Eight particles with springs and a Gaussian core: the lowest level of each permutation symmetry

Eight particles of equal mass move in the three-dimensional continuum at zero total momentum, with H = Σpᵢ²/2m + Σv(rᵢⱼ) over 28 pairs and v(r) = r² + 2 exp(−(r/0.5)²). Units are ħ = m = 1. Functions of their positions are sorted by Young diagrams, from the symmetric [8] to the antisymmetric [1,1,1,1,1,1,1,1]. Bound the bottom E of the spectrum for each diagram with at most four rows. Which orderings follow?

Bounds and ranges are rounded outwards (lower ends down, upper ends up). Gaps come from the printed numbers.

Pairs. At zero total momentum H is the sum over pairs of ap² + v with a = 2/8 (Hall–Post), so an even pair is above that operator's lowest even level, and an odd pair above its lowest odd one. These are at least 1.821 and 2.614. On average, even pairs outnumber odd ones by the diagram's content, Σ(column − row).
Stars. H is also half the sum, over each choice of a central particle, of the others moving independently around it in ap² + v with a = 1/7 (Lévy-Leblond). They must fill its levels as if each column of the diagram were one kind of fermion. Let Fₙ be the sum of the lowest n states; labels such as 1p count the levels within a partial wave. A column of length n then contributes [(8 − n)Fₙ + nFₙ₋₁]/2. The lowest states are at or above 1.529 (1s) and 2.058 (1p ×3).
diagram | content | even, odd pairs | pairs: E ≥
[8] | 28 | 28, 0 | 50.98
[7,1] | 20 | 24, 4 | 54.16
[6,2] | 14 | 21, 7 | 56.53
[6,1,1] | 12 | 20, 8 | 57.33
[5,3] | 10 | 19, 9 | 58.12
[5,2,1] | 7 | 17.5, 10.5 | 59.31
[5,1,1,1] | 4 | 16, 12 | 60.50
[4,4] | 8 | 18, 10 | 58.91
[4,3,1] | 4 | 16, 12 | 60.50
[4,2,2] | 2 | 15, 13 | 61.29
[4,2,1,1] | 0 | 14, 14 | 62.09
[3,3,2] | 0 | 14, 14 | 62.09
[3,3,1,1] | −2 | 13, 15 | 62.88
[3,2,2,1] | −4 | 12, 16 | 63.67
[2,2,2,2] | −8 | 10, 18 | 65.26
Stars beat pairs for none of these; for [2,2,2,2] they give 4 F₄ + 4 F₃ ≥ 53.39.

Upper bounds come from one determinant for each column, a product that has exactly that symmetry because the columns fill nested sets of oscillator orbitals, the lowest being exp(−r²/2s), filled in the order x, y, z, xx, xy, xz, yy, …. With Q quanta, their internal kinetic energy is (Q + 10.5)/2s, and their potential energy is a sum of Talmi integrals Iₖ, the means of v in the densities r²ᵏ exp(−r²/2s). As v is convex in r², any tangent α + λr² lies below it, and that solvable problem bounds E from the same side (envelope theory). The gap to the best lower bound is relative to the trial state's kinetic energy.
diagram | Q | ⟨V⟩ | s | E ≤ | envelope: E ≥ | gap
[8] | 0 | 28I₀ | 0.311 | 51.61 | 44.18 | 3.7%
[7,1] | 1 | 24I₀ + 4I₁ | 0.302 | 54.80 | 47.70 | 3.4%
[6,2] | 2 | (83/4)I₀ + (13/2)I₁ + (3/4)I₂ | 0.295 | 58.08 | 51.32 | 7.3%
[6,1,1] | 2 | 20I₀ + 8I₁ | 0.294 | 57.96 | 51.32 | 3.0%
[5,3] | 3 | (73/4)I₀ + (15/2)I₁ + (9/4)I₂ | 0.289 | 61.45 | 55.02 | 14%
[5,2,1] | 3 | 17I₀ + 10I₁ + I₂ | 0.288 | 61.25 | 55.02 | 8.3%
[5,1,1,1] | 3 | 16I₀ + 12I₁ | 0.288 | 61.08 | 55.02 | 2.5%
[4,4] | 4 | (33/2)I₀ + 7I₁ + (9/2)I₂ | 0.284 | 64.92 | 58.79 | 24%
[4,3,1] | 4 | (59/4)I₀ + (21/2)I₁ + (11/4)I₂ | 0.283 | 64.63 | 58.79 | 16%
[4,2,2] | 4 | 14I₀ + 12I₁ + 2I₂ | 0.283 | 64.51 | 58.79 | 13%
[4,2,1,1] | 4 | (53/4)I₀ + (27/2)I₁ + (5/4)I₂ | 0.283 | 64.39 | 58.79 | 9.0%
[3,3,2] | 5 | 12I₀ + 12I₁ + 4I₂ | 0.279 | 67.92 | 62.60 | 19%
[3,3,1,1] | 5 | (45/4)I₀ + (27/2)I₁ + (13/4)I₂ | 0.279 | 67.80 | 62.60 | 18%
[3,2,2,1] | 5 | (21/2)I₀ + 15I₁ + (5/2)I₂ | 0.279 | 67.67 | 62.60 | 14%
[2,2,2,2] | 6 | (31/4)I₀ + (33/2)I₁ + (15/4)I₂ | 0.275 | 70.94 | 66.46 | 15%

What follows. The bounds order 70 of the 105 pairs of diagrams, through chains of these steps: [8] is below [7,1]; [7,1] is below [6,2] and [6,1,1]; [6,2] and [6,1,1] are below [5,3], [5,2,1], [5,1,1,1], [4,4] and [4,3,1]; [5,3] is below [4,2,1,1], [3,3,2], [3,3,1,1] and [3,2,2,1]; [5,2,1] and [5,1,1,1] are below [4,2,2], [4,2,1,1], [3,3,2], [3,3,1,1] and [3,2,2,1]; [4,4], [4,3,1], [4,2,2] and [4,2,1,1] are below [2,2,2,2]. Among them are [6,1,1] < [5,3], [6,1,1] < [4,4] and [5,1,1,1] < [4,2,2], where neither diagram comes from the other by moving boxes downwards. The step from [8] to [7,1] costs between 2.5 and 3.9.